# A lower bound from sets of anticommuting Pauli strings: one C–O σ bond and one lone pair of dimethyl peroxide

Dimethyl peroxide (C₂H₆O₂, SMILES COOC, with its heavy atoms numbered from the left). Bond lengths in Å: O3–C4 1.40. We keep 4 electrons in 3 atom-centred combinations of RHF/6-31G orbitals, and freeze the other 30. They are 1 = sp(O3→C4), 2 = sp(C4→O3), 3 = p(O3). Only the Coulomb integrals (pp|qq) and the larger exchange integrals (pq|pq) are kept, and the mean field of the others is included in h.

H = Σ h_pq E_pq + ½ Σ (pq|rs) (E_pq E_rs − δ_qr E_ps), where E_pq = a†_p↑ a_q↑ + a†_p↓ a_q↓. It is defined by these rounded integrals, in units of 5 millihartree, with h_pq = h_qp and (pq|rs) = (qp|rs) = (rs|pq). Any others are zero.
h11 = −606, h22 = −357, h33 = −517, h12 = −96, h13 = −1
(11|11) = 212, (11|22) = 105, (11|33) = 158, (22|22) = 147, (22|33) = 83, (33|33) = 158
(13|13) = 16

Proved bounds are rounded outwards, and the gaps between them come from the printed numbers. Means, estimates and other approximate numbers below are rounded one at a time, so a list of them can miss its exact total in the last digit, and one that shows as zero may just be small. The bounds and gains that are used to compare choices come from unrounded coefficients, so a proof with rounded ones can differ from them. Choices that are combined are tuned again together, so their gains do not simply add.

The aim is to bound the lowest energy E with two up and two down electrons from below, mainly by using which terms of H anticommute.

## Pauli strings

Give each spin orbital a qubit, and write a string as its 3 up qubits, a dot and its 3 down qubits. The Jordan–Wigner mapping turns an occupation into (1 − Z)/2, and a hop a†_p a_q + a†_q a_p into (XZ…ZX + YZ…ZY)/2, running from p to q. With fixed numbers of up and down electrons, exchanging X and Y in a half that has an even number of each, as all of ours do, leaves a string's mean unchanged, and so does exchanging the two halves, in a ground state that is even or odd under reversing all spins. So we may add up the coefficients of such equivalent strings, and later use whichever of them is convenient. Then E is the mean, in that ground state, of
−1012.75 + 245 ZII·III + 95.5 IZI·III + 205 IIZ·III + 52.5 ZZI·III + 71 ZIZ·III + 53 ZII·ZII + 52.5 ZII·IZI + 79 ZII·IIZ + 41.5 IZZ·III + 36.75 IZI·IZI + 41.5 IZI·IIZ + 39.5 IIZ·IIZ − 192 XXI·III − 2 XZX·III + 16 XZX·XZX

Each string P has P² = 1, so 1 ± P = (1 ± P)²/2 is a square. Bounding every string by itself gives E ≥ −1012.75 − 1222.75 = −2235.5.

## A trial state

H is small enough to diagonalize numerically, so we use the ground state and its energy to choose a short trial state, allowing up to nine configurations and 36 determinants in all. For an upper bound, mix these configurations, where |↑↓2⟩ means a†_1↑ a†_2↓ a†_3↑ a†_3↓ acting on the vacuum, and so on:
φ1 = |↑↓2⟩ − |↓↑2⟩
φ2 = |202⟩
φ3 = |022⟩
The determinant |↑↓2⟩ has the energy −606 − 357 − 2·517 + 158 + 105 + 2·158 + 2·83 − 16 = −1268. By the Slater–Condon rules, the lower triangle of ⟨φi|H + 1268|φj⟩ is
φ1: 0
φ2: −192, −8
φ3: −192, 0, 157
Take ψ = 17 φ1 + 20 φ2 + 10 φ3. Then ⟨ψ|H + 1268|ψ⟩ = −183340 and ⟨ψ|ψ⟩ = 1078, so E ≤ −1268 − 183340/1078 ≤ −1438.07.

## Using the numbers of electrons

A term c P wastes |c| + c ⟨P⟩, which we work out, like the later slacks and sums of squares, from unrounded means. In ψ, the strings with only Z waste about 769.1, and the others waste 28.3. But the numbers of electrons are fixed, so
M↑ = 1 + ZII·III + IZI·III + IIZ·III
is zero. So we can add ½ (M B + B M) for any B, which is the product M B without the pairs of strings that anticommute. Each string in B adds its coefficient to all its products with a single Z, so it can reduce several of them at once. We can also subtract a product (1 ± P)(1 ± P′) of commuting strings, which is a square, and wastes little if one factor nearly vanishes in ψ. We let B have a constant, each single Z and each hop with a nonzero (pq|rr), and allow every product in which P and P′ are single Z, or are ZZ that share a Z. We expect good multiples to cancel the strings whose signs are wrong for ψ, and to leave large ones with the right sign, as the next step will need those. To find the multiples, we don't use ψ, but look ahead, and tune them for a high bound together with sets of anticommuting strings of any size, with a small penalty on the products. We keep those multiples throughout, though others may suit single strings or pairs better. With multiples that were tuned numerically, together with anticommuting sets, adding
M↑ (−118.75 − 44 ZII·III − 2 IZI·III − 29.5 IIZ·III − 50.5 III·ZII − 2 III·IZI − 39.5 III·IIZ)
and subtracting
13.5(1 − IZI·III)(1 − III·IZI) + 2.5(1 − ZIZ·III)(1 + ZII·ZII)
leaves the constant −1223 and these strings.

| string | coefficient | mean in ψ |
| --- | --- | --- |
| ZII·III | 31.75 | −0.28 |
| IZI·III | −0.25 | 0.28 |
| IIZ·III | 17.25 | −1.00 |
| ZZI·III | 6.5 | −1.00 |
| ZII·IIZ | −8.5 | 0.28 |
| IZZ·III | 10 | −0.28 |
| IZI·IZI | 21.25 | −0.07 |
| XXI·III | −192 | 0.95 |
| XZX·III | −2 | 0.00 |
| XZX·XZX | 16 | 0.00 |

The products waste about 5.9. Now the strings with only Z waste about 56.2 and the others 28.3, and bounding each by itself gives E ≥ −1223 − 305.5 = −1528.5.

## Pairs of anticommuting strings

Two strings anticommute when the number of places at which they have different letters, neither of them I, is odd. If all the strings in A = Σ c P anticommute with each other, their cross terms cancel and A² = Σ c². So for any r ≥ √(Σ c²), r + A ≥ (r + A)²/2r ≥ 0, and the whole set costs r in place of Σ |c|. We take r to be that root, rounded up. A small term x that joins a large term z then adds only about x²/2z. So we expect a string whose mean is small to do best with a partner that is large and already has the right sign. A large string can be divided among several sets, and it is best divided in proportion to the sizes of its partners.

Searching numerically through the 16 inequivalent pairs for the best bound, and then dropping any that add little, gives these.

| set | r | slack in ψ |
| --- | --- | --- |
| 31.75 ZII·III − 74.1 XXI·III | 80.62 | 1.67 |
| −8.5 ZII·IIZ − 19.9 XXI·III | 21.64 | 0.45 |
| 10 IZZ·III − 23.4 XXI·III | 25.45 | 0.53 |
| 21.25 IZI·IZI − 49.7 XXI·III | 54.06 | 5.50 |
| −4.7 XXI·III − 2 XZX·III | 5.11 | 0.66 |
| 17.25 IIZ·III + 7.4 XZX·XZX | 18.78 | 1.53 |
| −20.2 XXI·III + 8.6 XZX·XZX | 21.96 | 2.85 |

That leaves, outside any set,
−0.25 IZI·III + 6.5 ZZI·III
whose sizes add up to 6.75, with a slack of about 0.18 in ψ.
Hence E ≥ −1223 − 80.62 − 21.64 − 25.45 − 54.06 − 5.11 − 18.78 − 21.96 − 6.75 = −1457.37.

## Larger sets

The same square shows that the means of anticommuting strings obey the uncertainty relation Σ ⟨P⟩² ≤ 1. The bound above, with its best shares, would be reached if each string had the mean −c/r of its set, or ±1 outside any set. A larger set can help only if those means break the relation. Repeat the numerical search, with sets of any size. Its result includes three larger sets. The table has those, and for comparison two random sets, cut to their three largest strings. The last column is what each would add alone to the pairs' bound (computed, not proved).

| source | strings | means that reach the bound | their sum of squares | the same sum in ψ | gain |
| --- | --- | --- | --- | --- | --- |
| the search | ZII·III, XXI·III, XZX·XZX | −0.39, 0.92, −0.39 | 1.15 | 0.97 | 3.6 |
| the search | IZZ·III, XXI·III, XZX·XZX | −0.39, 0.92, −0.39 | 1.15 | 0.97 | 2.2 |
| the search | ZII·IIZ, XXI·III, XZX·III | 0.39, 0.92, 0.39 | 1.15 | 0.97 | 0.7 |
| random | ZII·III, XXI·III, XZX·III | −0.39, 0.92, 0.39 | 1.15 | 0.97 | 0.8 |
| random | IZZ·III, XXI·III, XZX·III | −0.39, 0.92, 0.39 | 1.15 | 0.97 | 0.7 |

In full, that search gives these sets.

| set | r | slack in ψ |
| --- | --- | --- |
| 21.25 IZI·IZI − 54.6 XXI·III | 58.59 | 5.39 |
| −8.5 ZII·IIZ − 22.4 XXI·III − 2 XZX·III | 24.05 | 0.49 |
| 31.75 ZII·III − 87.5 XXI·III + 12.2 XZX·XZX | 93.88 | 2.25 |
| 10 IZZ·III − 27.5 XXI·III + 3.8 XZX·XZX | 29.51 | 0.71 |

That leaves, outside any set,
−0.25 IZI·III + 17.25 IIZ·III + 6.5 ZZI·III
whose sizes add up to 24, with a slack of about 0.18 in ψ.
Hence E ≥ −1223 − 58.59 − 24.05 − 93.88 − 29.51 − 24 = −1453.03.

## Result

So −1453.03 ≤ E ≤ −1438.07 is proved for this Hamiltonian. The window is 14.96 wide (about 75 millihartree). Diagonalizing in floating point gives E ≈ −1438.16, which isn't part of the proof.

# The same method for one C–O σ bond and one lone pair of dimethyl peroxide with its O3–C4 bond stretched to 1.60 Å

Dimethyl peroxide (C₂H₆O₂, SMILES COOC, with its heavy atoms numbered from the left), with its O3–C4 bond stretched from 1.40 to 1.60 Å. We keep 4 electrons in 3 atom-centred combinations of RHF/6-31G orbitals, and freeze the other 30. They are 1 = sp(O3→C4), 2 = sp(C4→O3), 3 = p(O3). Only the Coulomb integrals (pp|qq) and the larger exchange integrals (pq|pq) are kept, and the mean field of the others is included in h.

H = Σ h_pq E_pq + ½ Σ (pq|rs) (E_pq E_rs − δ_qr E_ps), where E_pq = a†_p↑ a_q↑ + a†_p↓ a_q↓. It is defined by these rounded integrals, in units of 5 millihartree, with h_pq = h_qp and (pq|rs) = (qp|rs) = (rs|pq). Any others are zero.
h11 = −569, h22 = −326, h33 = −505, h12 = −66, h13 = −1
(11|11) = 196, (11|22) = 91, (11|33) = 153, (22|22) = 140, (22|33) = 74, (33|33) = 158
(13|13) = 14

The aim is to bound the lowest energy E with two up and two down electrons from below, mainly by using which terms of H anticommute.

## Pauli strings

Give each spin orbital a qubit, and write a string as its 3 up qubits, a dot and its 3 down qubits. With fixed numbers of up and down electrons, exchanging X and Y in a half that has an even number of each, as all of ours do, leaves a string's mean unchanged, and so does exchanging the two halves, in a ground state that is even or odd under reversing all spins. So we may add up the coefficients of such equivalent strings, and later use whichever of them is convenient. Then E is the mean, in that ground state, of
−965.5 + 234 ZII·III + 91 IZI·III + 206 IIZ·III + 45.5 ZZI·III + 69.5 ZIZ·III + 49 ZII·ZII + 45.5 ZII·IZI + 76.5 ZII·IIZ + 37 IZZ·III + 35 IZI·IZI + 37 IZI·IIZ + 39.5 IIZ·IIZ − 132 XXI·III − 2 XZX·III + 14 XZX·XZX

Bounding every string by itself gives E ≥ −965.5 − 1113.5 = −2079.

## A trial state

H is small enough to diagonalize numerically, so we use the ground state and its energy to choose a short trial state, allowing up to nine configurations and 36 determinants in all. For an upper bound, mix these configurations, where |↑↓2⟩ means a†_1↑ a†_2↓ a†_3↑ a†_3↓ acting on the vacuum, and so on:
φ1 = |↑↓2⟩ − |↓↑2⟩
φ2 = |202⟩
φ3 = |022⟩
The determinant |↑↓2⟩ has the energy −569 − 326 − 2·505 + 158 + 91 + 2·153 + 2·74 − 14 = −1216. By the Slater–Condon rules, the lower triangle of ⟨φi|H + 1216|φj⟩ is
φ1: 0
φ2: −132, 6
φ3: −132, 0, 148
Take ψ = 17 φ1 + 20 φ2 + 9 φ3. Then ⟨ψ|H + 1216|ψ⟩ = −115764 and ⟨ψ|ψ⟩ = 1059, so E ≤ −1216 − 115764/1059 ≤ −1325.31.

## Using the numbers of electrons

A term c P wastes |c| + c ⟨P⟩, which we work out, like the later slacks and sums of squares, from unrounded means. In ψ, the strings with only Z waste about 728.6, and the others waste 25.1. But the numbers of electrons are fixed, so
M↑ = 1 + ZII·III + IZI·III + IIZ·III
is zero. So we can add ½ (M B + B M) for any B, which is the product M B without the pairs of strings that anticommute. With multiples that were tuned numerically, together with anticommuting sets, adding
M↑ (−126 − 41.25 ZII·III − 1.5 IZI·III − 28.25 IIZ·III − 43.25 III·ZII − 3.75 III·IZI − 33.25 III·IIZ)
and subtracting
20(1 − IZI·III)(1 − III·IZI) + 6.25(1 + IIZ·III)(1 + III·IIZ)
leaves the constant −1188.75 and these strings.

| string | coefficient | mean in ψ |
| --- | --- | --- |
| ZII·III | 23.5 | −0.30 |
| IZI·III | −0.25 | 0.30 |
| IIZ·III | 6 | −1.00 |
| ZZI·III | 2.75 | −1.00 |
| ZII·ZII | 5.75 | −0.09 |
| ZII·IZI | −1.5 | 0.09 |
| IZZ·III | 7.25 | −0.30 |
| IZI·IZI | 11.25 | −0.09 |
| XXI·III | −132 | 0.93 |
| XZX·III | −2 | 0.00 |
| XZX·XZX | 14 | 0.00 |

The products waste about 6.1. Now the strings with only Z waste about 38.5 and the others 25.1, and bounding each by itself gives E ≥ −1188.75 − 206.25 = −1395.

## Pairs of anticommuting strings

Searching numerically through the 19 inequivalent pairs for the best bound, and then dropping any that add little, gives these.

| set | r | slack in ψ |
| --- | --- | --- |
| 23.5 ZII·III − 49.7 XXI·III | 54.98 | 1.63 |
| 5.75 ZII·ZII − 12.2 XXI·III | 13.49 | 1.60 |
| −1.5 ZII·IZI − 3.2 XXI·III | 3.54 | 0.42 |
| 7.25 IZZ·III − 15.3 XXI·III | 16.94 | 0.51 |
| 11.25 IZI·IZI − 23.8 XXI·III | 26.33 | 3.14 |
| −4.2 XXI·III − 2 XZX·III | 4.66 | 0.75 |
| 6 IIZ·III + 2.8 XZX·XZX | 6.63 | 0.63 |
| −23.6 XXI·III + 11.2 XZX·XZX | 26.13 | 4.16 |

That leaves, outside any set,
−0.25 IZI·III + 2.75 ZZI·III
whose sizes add up to 3, with a slack of about 0.17 in ψ.
Hence E ≥ −1188.75 − 54.98 − 13.49 − 3.54 − 16.94 − 26.33 − 4.66 − 6.63 − 26.13 − 3 = −1344.45.

## Larger sets

Repeat the numerical search, with sets of any size. Its result includes four larger sets. The table has the three with the largest r, and for comparison four random sets, cut to their three largest strings. The last column is what each would add alone to the pairs' bound (computed, not proved).

| source | strings | means that reach the bound | their sum of squares | the same sum in ψ | gain |
| --- | --- | --- | --- | --- | --- |
| the search | ZII·III, XXI·III, XZX·XZX | −0.43, 0.90, −0.43 | 1.18 | 0.96 | 3.7 |
| the search | IZZ·III, XXI·III, XZX·XZX | −0.43, 0.90, −0.43 | 1.18 | 0.96 | 2.1 |
| the search | ZII·ZII, XXI·III, XZX·III | −0.43, 0.90, 0.43 | 1.18 | 0.88 | 0.7 |
| random | ZII·III, XXI·III, XZX·III | −0.43, 0.90, 0.43 | 1.18 | 0.96 | 0.8 |
| random | ZII·IZI, XXI·III, XZX·III | 0.43, 0.90, 0.43 | 1.18 | 0.88 | 0.4 |
| random | ZII·IZI, XXI·III, XZX·XZX | 0.43, 0.90, −0.43 | 1.18 | 0.88 | 0.6 |
| random | IZZ·III, XXI·III, XZX·III | −0.43, 0.90, 0.43 | 1.18 | 0.96 | 0.7 |

In full, that search gives these sets.

| set | r | slack in ψ |
| --- | --- | --- |
| 11.25 IZI·IZI − 28.3 XXI·III | 30.46 | 3.08 |
| 5.75 ZII·ZII − 15.3 XXI·III − 2 XZX·III | 16.47 | 1.70 |
| 23.5 ZII·III − 64.4 XXI·III + 10.2 XZX·XZX | 69.31 | 2.27 |
| −1.5 ZII·IZI − 4.1 XXI·III + 0.7 XZX·XZX | 4.43 | 0.48 |
| 7.25 IZZ·III − 19.9 XXI·III + 3.1 XZX·XZX | 21.41 | 0.70 |

That leaves, outside any set,
−0.25 IZI·III + 6 IIZ·III + 2.75 ZZI·III
whose sizes add up to 9, with a slack of about 0.17 in ψ.
Hence E ≥ −1188.75 − 30.46 − 16.47 − 69.31 − 4.43 − 21.41 − 9 = −1339.83.

## Result

So −1339.83 ≤ E ≤ −1325.31 is proved for this Hamiltonian. The window is 14.52 wide (about 73 millihartree). Diagonalizing in floating point gives E ≈ −1325.44, which isn't part of the proof.

# The same method for one C–O σ bond and one lone pair of dimethyl peroxide with its O3–C4 bond stretched to 2.20 Å

Dimethyl peroxide (C₂H₆O₂, SMILES COOC, with its heavy atoms numbered from the left), with its O3–C4 bond stretched from 1.40 to 2.20 Å. We keep 4 electrons in 3 atom-centred combinations of RHF/6-31G orbitals, and freeze the other 30. They are 1 = p(O3→C4), 2 = p(C4→O3), 3 = p(O3). Only the Coulomb integrals (pp|qq) and the larger exchange integrals (pq|pq) are kept, and the mean field of the others is included in h.

H = Σ h_pq E_pq + ½ Σ (pq|rs) (E_pq E_rs − δ_qr E_ps), where E_pq = a†_p↑ a_q↑ + a†_p↓ a_q↓. It is defined by these rounded integrals, in units of 5 millihartree, with h_pq = h_qp and (pq|rs) = (qp|rs) = (rs|pq). Any others are zero.
h11 = −495, h22 = −251, h33 = −484, h12 = −25, h13 = −1
(11|11) = 164, (11|22) = 63, (11|33) = 143, (22|22) = 123, (22|33) = 55, (33|33) = 158
(13|13) = 9

The aim is to bound the lowest energy E with two up and two down electrons from below, mainly by using which terms of H anticommute.

## Pauli strings

Give each spin orbital a qubit, and write a string as its 3 up qubits, a dot and its 3 down qubits. With fixed numbers of up and down electrons, exchanging X and Y in a half that has an even number of each, as all of ours do, leaves a string's mean unchanged, and so does exchanging the two halves, in a ground state that is even or odd under reversing all spins. So we may add up the coefficients of such equivalent strings, and later use whichever of them is convenient. Then E is the mean, in that ground state, of
−862.25 + 211.5 ZII·III + 71.5 IZI·III + 211.5 IIZ·III + 31.5 ZZI·III + 67 ZIZ·III + 41 ZII·ZII + 31.5 ZII·IZI + 71.5 ZII·IIZ + 27.5 IZZ·III + 30.75 IZI·IZI + 27.5 IZI·IIZ + 39.5 IIZ·IIZ − 50 XXI·III − 2 XZX·III + 9 XZX·XZX

Bounding every string by itself gives E ≥ −862.25 − 923.25 = −1785.5.

## A trial state

H is small enough to diagonalize numerically, so we use the ground state and its energy to choose a short trial state, allowing up to nine configurations and 36 determinants in all. For an upper bound, mix these configurations, where |↑↓2⟩ means a†_1↑ a†_2↓ a†_3↑ a†_3↓ acting on the vacuum, and so on:
φ1 = |↑↓2⟩ − |↓↑2⟩
φ2 = |202⟩
φ3 = |022⟩
The determinant |↑↓2⟩ has the energy −495 − 251 − 2·484 + 158 + 63 + 2·143 + 2·55 − 9 = −1106. By the Slater–Condon rules, the lower triangle of ⟨φi|H + 1106|φj⟩ is
φ1: 0
φ2: −50, 24
φ3: −50, 0, 137
Take ψ = 10 φ1 + 9 φ2 + 3 φ3. Then ⟨ψ|H + 1106|ψ⟩ = −8823 and ⟨ψ|ψ⟩ = 290, so E ≤ −1106 − 8823/290 ≤ −1136.42.

## Using the numbers of electrons

A term c P wastes |c| + c ⟨P⟩, which we work out, like the later slacks and sums of squares, from unrounded means. In ψ, the strings with only Z waste about 629.5, and the others waste 19.6. But the numbers of electrons are fixed, so
M↑ = 1 + ZII·III + IZI·III + IIZ·III
is zero. So we can add ½ (M B + B M) for any B, which is the product M B without the pairs of strings that anticommute. With multiples that were tuned numerically, together with anticommuting sets, adding
M↑ (−129.25 − 35.5 ZII·III + 4 IZI·III − 31.5 IIZ·III − 41 III·ZII + 0.75 III·IZI − 30.5 III·IIZ)
and subtracting
25.25(1 − IZI·III)(1 − III·IZI) + 2.25(1 − IZI·III)(1 + III·IIZ) + 9(1 + IIZ·III)(1 + III·IIZ)
leaves the constant −1091 and these strings.

| string | coefficient | mean in ψ |
| --- | --- | --- |
| ZII·III | 5.75 | −0.25 |
| IZI·III | −0.25 | 0.25 |
| ZII·IZI | −8.75 | 0.38 |
| IZI·IZI | 6.25 | −0.38 |
| XXI·III | −50 | 0.83 |
| XZX·III | −2 | 0.00 |
| XZX·XZX | 9 | 0.00 |

The products waste about 3.1. Now the strings with only Z waste about 13.8 and the others 19.6, and bounding each by itself gives E ≥ −1091 − 82 = −1173.

## Pairs of anticommuting strings

Searching numerically through the ten inequivalent pairs for the best bound, and then dropping any that add little, gives these.

| set | r | slack in ψ |
| --- | --- | --- |
| 5.75 ZII·III − 9.1 XXI·III | 10.77 | 1.81 |
| −8.75 ZII·IZI − 13.8 XXI·III | 16.35 | 1.61 |
| 6.25 IZI·IZI − 9.8 XXI·III | 11.63 | 1.15 |
| −3.1 XXI·III − 2 XZX·III | 3.69 | 1.12 |
| −14.2 XXI·III + 9 XZX·XZX | 16.82 | 5.07 |

That leaves, outside any set,
−0.25 IZI·III
whose sizes add up to 0.25, with a slack of about 0.19 in ψ.
Hence E ≥ −1091 − 10.77 − 16.35 − 11.63 − 3.69 − 16.82 − 0.25 = −1150.51.

## Larger sets

Repeat the numerical search, with sets of any size. Its result includes three larger sets. The table has those, and for comparison one random set, cut to its three largest strings. The last column is what each would add alone to the pairs' bound (computed, not proved).

| source | strings | means that reach the bound | their sum of squares | the same sum in ψ | gain |
| --- | --- | --- | --- | --- | --- |
| the search | ZII·IZI, XXI·III, XZX·XZX | 0.54, 0.84, −0.54 | 1.29 | 0.83 | 2.6 |
| the search | ZII·III, XXI·III, XZX·XZX | −0.54, 0.84, −0.54 | 1.29 | 0.75 | 2.1 |
| the search | ZII·IZI, XXI·III, XZX·III | 0.54, 0.84, 0.54 | 1.29 | 0.83 | 0.9 |
| random | ZII·III, XXI·III, XZX·III | −0.54, 0.84, 0.54 | 1.29 | 0.75 | 0.9 |

In full, that search gives these sets.

| set | r | slack in ψ |
| --- | --- | --- |
| 6.25 IZI·IZI − 12.8 XXI·III | 14.25 | 1.29 |
| −2.6 ZII·IZI − 6.8 XXI·III − 2 XZX·III | 7.55 | 0.94 |
| 5.75 ZII·III − 14.8 XXI·III + 4.4 XZX·XZX | 16.48 | 2.80 |
| −6.15 ZII·IZI − 15.6 XXI·III + 4.6 XZX·XZX | 17.39 | 2.15 |

That leaves, outside any set,
−0.25 IZI·III
whose sizes add up to 0.25, with a slack of about 0.19 in ψ.
Hence E ≥ −1091 − 14.25 − 7.55 − 16.48 − 17.39 − 0.25 = −1146.92.

## Result

So −1146.92 ≤ E ≤ −1136.42 is proved for this Hamiltonian. The window is 10.50 wide (about 53 millihartree). Diagonalizing in floating point gives E ≈ −1136.47, which isn't part of the proof.